A particle in a convex heptagon

The vertices are A(0, 0), B(6, 0), C(6, 4), D(4, 5), E(3, 5), F(1, 4) and G(0, 1). Bound the lowest eigenvalue λ of the continuum −∇² with hard walls.

Bounds are rounded outwards (lower ones down, upper ones up), and mean energies are rounded up. Gaps and errors come from the printed bounds.

Each side has a linear function d that vanishes on it, and a point's distance from it is d/|∇d|.

side | function | length | value at (7/2, 5/2) | length/distance
AB | d₁ = y | 6 | 5/2 | 12/5
BC | d₂ = 6 − x | 4 | 5/2 | 8/5
CD | d₃ = 14 − x − 2y | √5 | 11/2 | 10/11
DE | d₄ = 5 − y | 1 | 5/2 | 2/5
EF | d₅ = x + 7 − 2y | √5 | 11/2 | 10/11
FG | d₆ = 3x + 1 − y | √10 | 9 | 10/9
GA | d₇ = x | 1 | 7/2 | 2/7

The area is S = 25.5, the perimeter P = 19.6344, and the last column adds up to Q = 7.6150. As 4d₁ + d₃ + d₅ = 21, the inradius is R ≤ 21/(4 + √5 + √5) ≤ 2.479. With j = 2.4048255… the first zero of J₀, the classical inequalities for convex regions give:

name | inequality | bound
Hersch | λ ≥ (π/2R)² | 0.4015
Makai | λ ≥ (πP/4S)² | 0.3657
Faber–Krahn | λ ≥ πj²/S | 0.7124
Pólya–Szegő | λ ≤ j²Q/2S | 0.8636
Pólya | λ ≤ (πP/2S)² | 1.463

Next, |∇ψ|² = (∂yψ)² + (∂xψ)². The longest chords in these directions are 5×(0, 1) (between E and (3, 0)) and 6×(1, 0) (between G and (6, 1)). On a chord t×v, the squared derivative along v costs at least π²/t², so λ ≥ π²(1/25 + 1/36) ≥ 0.6689.

Barta's bound is the infimum of −∇²φ/φ for a positive φ. With φ = d₁ d₂^0.9 d₃^0.3 d₄^0.4 d₅^0.4 d₆^0.6 d₇^0.4 that ratio is

0.09/d₂² + 1.05/d₃² + 0.24/d₄² + 1.2/d₅² + 2.4/d₆² + 0.24/d₇² + 1.2/(d₁d₃) + 0.8/(d₁d₄) + 1.6/(d₁d₅) + 1.2/(d₁d₆) − 0.54/(d₂d₃) + 0.72/(d₂d₅) + 3.24/(d₂d₆) + 0.72/(d₂d₇) − 0.48/(d₃d₄) − 0.72/(d₃d₅) + 0.36/(d₃d₆) + 0.24/(d₃d₇) − 0.64/(d₄d₅) − 0.48/(d₄d₆) − 2.4/(d₅d₆) − 0.32/(d₅d₇) − 1.44/(d₆d₇).

Exact Bernstein coefficients on 16 triangles show it to be at least 0.569. At (3, 2.8), where d = (2.8, 3, 5.4, 2.2, 4.4, 7.2, 3), it is 0.5707. This bound is below Faber–Krahn's.

Crouzeix–Raviart elements prove λ₂ ≥ 1.73, so Temple's bound is mean − variance/(1.73 − mean). The trial states are d₁d₂d₃d₄d₅d₆d₇ times a polynomial. The mean energy and variance below belong to the polynomial that is best for Temple, and Rayleigh's upper bound has its own.

degree | terms | mean | variance | Temple | Rayleigh | gap/Rayleigh | time
0 | 1 | 1.348 | 1.75 | no bound | 1.348 | – | 10 ms
1 | 3 | 1.0048 | 0.3176 | 0.5668 | 0.9556 | 41% | 10 ms
2 | 6 | 0.95333 | 0.2554 | 0.6244 | 0.8602 | 27% | 20 ms
4 | 15 | 0.9504 | 0.2467 | 0.6339 | 0.7986 | 21% | 30 ms
6 | 28 | 0.9331 | 0.2225 | 0.6538 | 0.7805 | 16% | 50 ms
8 | 45 | 0.9073 | 0.193 | 0.6727 | 0.7749 | 13% | 80 ms

Lehmann–Goerisch with 831 quintic finite-element functions gives 0.7713665 ≤ λ ≤ 0.7713675. Measured from the latter, Temple's error at degree 8 is about 28 times Rayleigh's. At G, with 161.6°, ψ grows as r^1.11, but these polynomials as r².